Handy–Bessis bounds for the potential 1/r + r² + r⁴ (three dimensions, ℓ = 1)

A particle in three dimensions has H = ½p² + V(r), with V = 1/r + r² + r⁴ and ħ = m = 1. Its angular momentum is ℓ = 1. Bound the lowest level of this sector, E₀.

Bounds, including derived ones, are rounded outwards (lower ones down, upper ones up). Widths come from the printed numbers.

The reduced radial function u obeys −0.5u″ + Uu = Eu, with U = r⁻² + r⁻¹ + r² + r⁴, and vanishes at the origin like r². The lowest state has no node, so μₜ = ∫rᵗ Gu dr, with G = r², are the moments of a positive measure. For a test function Gh, (H − E)Gh = GR with
  R = −0.5h″ − 2r⁻¹h′ + (r⁴ + r² + r⁻¹ − E)h.
At E = E₀, ∫GRu dr = 0. Taking h = rᵗ gives
  μₜ₊₄ + μₜ₊₂ − Eμₜ + μₜ₋₁ − 0.5t(t + 3)μₜ₋₂ = 0
With μ₀ = 1, in terms of E, μ₁, μ₋₁, μ₂ and μ₃,
  μ₄ = E − μ₋₁ − μ₂
  μ₅ = −1 + Eμ₁ + 2μ₋₁ − μ₃
  μ₆ = 5 − E − μ₁ + μ₋₁ + μ₂ + Eμ₂
  μ₇ = 1 + 9μ₁ − Eμ₁ − 2μ₋₁ − μ₂ + μ₃ + Eμ₃

Their Hankel matrix must be positive, also when weighted by r⁻¹. For instance,
  μ₂μ₄ − μ₃² = Eμ₂ − μ₂² − μ₂μ₋₁ − μ₃² ≥ 0
  μ₃μ₅ − μ₄² = −E² + 2Eμ₂ − μ₃ + 2Eμ₋₁ + Eμ₁μ₃ − μ₂² − 2μ₂μ₋₁ − μ₃² + 2μ₃μ₋₁ − μ₋₁² ≥ 0
Where that fails, some h has R > 0, which the integral above forbids at E₀. At E = 5.4,
  h = r² − 4r + 4.1
  h′ = 2r − 4
  h″ = 2
  R = r⁶ − 4r⁵ + 5.1r⁴ − 4r³ − 1.3r² + 22.6r − 31.14 + 12.1r⁻¹
R is positive for r > 0, with minimum 0.17 at r ≈ 0.861. As h > 0 too, the local energy E + R/h exceeds E, and E₀ > 5.4 (Barta).
At E = 7.5,
  h = r⁴ − 5.3r³ + 9r² − 3.9r − 1.66
  h′ = 4r³ − 15.9r² + 18r − 3.9
  h″ = 12r² − 31.8r + 18
  R = r⁸ − 5.3r⁷ + 10r⁶ − 9.2r⁵ − 0.16r⁴ + 36.85r³ − 88.46r² + 85.95r − 36.45 + 6.14r⁻¹
R is positive for r > 0, with minimum 0.019 at r ≈ 1.27. Here h changes sign at r ≈ 1.63. Kept only where h < 0, so that hR < 0, the test function is a trial state of energy below E, so E₀ < 7.5.
The table has the best bounds found as more moments are used, each with an exactly checked h. Diagonalization guides the search for E. The interval's width is relative to the first excitation energy in this sector, E₁ − E₀ ≈ 6.08.

moments up to | matrix size | E₀ | width | seconds
r⁴ | 3 | ≥ 2.1 | — | 0.02
r⁶ | 4 | ≥ 5.7 | — | 0.02
r⁸ | 5 | [5.8, 7.3] | 0.25 | 0.02
r¹⁰ | 6 | [6.52, 6.90] | 0.063 | 0.03
r¹² | 7 | [6.619, 6.687] | 0.011 | 0.04
r¹⁴ | 8 | [6.647, 6.659] | 0.0020 | 0.05
r¹⁶ | 9 | [6.6526, 6.6545] | 3.1×10⁻⁴ | 0.06
r²⁰ | 11 | [6.653405, 6.653468] | 1.0×10⁻⁵ | 0.09
r²⁴ | 13 | [6.65342194, 6.6534241] | 3.6×10⁻⁷ | 0.1
r²⁸ | 15 | [6.65342228, 6.65342236] | 1.3×10⁻⁸ | 0.2

With moments up to r¹⁰: without the matrix weighted by r⁻¹, only E₀ ≥ 3.2 is found. Any positive factor may multiply both the measure and the test function, which changes the recursion. With moments up to r¹⁰, and factors scaled to the diagonalized state's size:

factor | E₀ | width
exp(−r) | [6.58, 6.82] | 0.039
exp(−3r) | [6.54, 6.78] | 0.039
exp(−7r) | [6.41, 7.01] | 0.099
exp(−0.5r²) | [6.624, 6.690] | 0.011
exp(−r²) | [6.640, 6.662] | 0.0036
exp(−3r²) | [−4.6, 7.05] | 1.9

With the factor exp(−r²),
  R = −0.5h″ + (2r − 2r⁻¹)h′ + (r⁴ − r² + 5 + r⁻¹ − E)h
  μₜ₊₄ − μₜ₊₂ + [(2t + 5) − E]μₜ + μₜ₋₁ − 0.5t(t + 3)μₜ₋₂ = 0
At E = 6.6,
  h = r⁴ − 4r³ + 3.5r² − 0.4r + 3.9
  h′ = 4r³ − 12r² + 7r − 0.4
  h″ = 12r² − 24r + 7
  R = r⁸ − 4r⁷ + 2.5r⁶ + 3.6r⁵ + 6.8r⁴ − 16.2r³ − 13.5r² + 39.34r − 24.14 + 4.7r⁻¹
R is positive for r > 0, with minimum 0.032 at r ≈ 1.15. Also h > 0, so E₀ > 6.6.
At E = 6.664,
  h = r⁶ − 7.2r⁵ + 18r⁴ − 19.5r³ + 14.8r² − 9.2r − 8.95
  h′ = 6r⁵ − 36r⁴ + 72r³ − 58.5r² + 29.6r − 9.2
  h″ = 30r⁴ − 144r³ + 216r² − 117r + 29.6
  R = r¹⁰ − 7.2r⁹ + 17r⁸ − 12.3r⁷ + 7.136r⁶ − 48.7192r⁵ + 56.098r⁴ + 86.648r³ − 227.9772r² + 187.2088r − 68.3072 + 9.45r⁻¹
R is positive for r > 0, with minimum 0.0095 at r ≈ 0.890. Here h changes sign at r ≈ 2.50, so E₀ < 6.664.

moments up to | E₀ with this factor | width | seconds
r⁴ | ≥ 5.9 | — | 0.02
r⁶ | [5.9, 6.80] | 0.15 | 0.02
r⁸ | [6.621, 6.79] | 0.028 | 0.03
r¹⁰ | [6.640, 6.662] | 0.0036 | 0.03
r¹² | [6.6518, 6.6547] | 4.8×10⁻⁴ | 0.03
r¹⁴ | [6.65328, 6.65370] | 6.9×10⁻⁵ | 0.04
r¹⁶ | [6.653380, 6.653434] | 8.9×10⁻⁶ | 0.06
r²⁰ | [6.6534215, 6.65342240] | 1.5×10⁻⁷ | 0.09

Together, these bounds put E₀ in [6.65342228, 6.65342236].

Perturbation theory about the Coulomb potential −6/r, whose lowest state is r² exp(−3r), multiplies that state by 1 + h₁ + h₂ + …, with
  h₁ = (2835r − 345r² − 230r³ − 90r⁴ − 54r⁵)/810
  h₂ = (474006225r² − 117410650r³ − 55451025r⁴ − 7195230r⁵ − 2433690r⁶ + 8333280r⁷ + 2968245r⁸ + 782460r⁹ + 183708r¹⁰)/82668600
Its partial sums, of the terms as rounded, compare with the best bounds on E₀ as follows.

order | energy term | sum | (sum − nearer bound)/(E₁ − E₀)
0 and 1 | 439/54 ≈ 8.13 | 8.13 | 0.24
2 | ≈ −4.17 | 3.96 | −0.44
3 | ≈ 41.14 | 45.10 | 6.3
4 | ≈ −1726.76 | −1681.66 | −280

Let E* be the lowest level for ℓ = 2. With test functions r³ exp(−r²) h,
  R = −0.5h″ + (2r − 3r⁻¹)h′ + (r⁴ − r² + 7 + r⁻¹ − E)h
  μₜ₊₄ − μₜ₊₂ + [(2t + 7) − E]μₜ + μₜ₋₁ − 0.5t(t + 5)μₜ₋₂ = 0
  μ₄ = −7 + E − μ₋₁ + μ₂
  μ₅ = −1 − 9μ₁ + Eμ₁ + 3μ₋₁ + μ₃
  μ₆ = E − μ₁ − μ₋₁ − 10μ₂ + Eμ₂
At E = 9.08,
  h = r⁴ − 3.7r³ + 3r² − 0.77r + 4.08
  h′ = 4r³ − 11.1r² + 6r − 0.77
  h″ = 12r² − 22.2r + 6
  R = r⁸ − 3.7r⁷ + 2r⁶ + 2.93r⁵ + 7r⁴ − 12.734r³ − 20.02r² + 47.4616r − 30.2564 + 6.39r⁻¹
R is positive for r > 0, with minimum 0.0081 at r ≈ 1.23. Also h > 0, so E* > 9.08.
At E = 9.5,
  h = r² − r − 1.6
  h′ = 2r − 1
  h″ = 2
  R = r⁶ − r⁵ − 2.6r⁴ + r³ + 3.1r² + 1.5r − 4 + 1.4r⁻¹
R is positive for r > 0, with minimum 0.083 at r ≈ 1.41. Here h changes sign at r ≈ 1.86, so E* < 9.5.
Moments up to r²⁰ put E* in [9.1117927, 9.11179374], and E* − E₀ in [2.45837034, 2.45837146].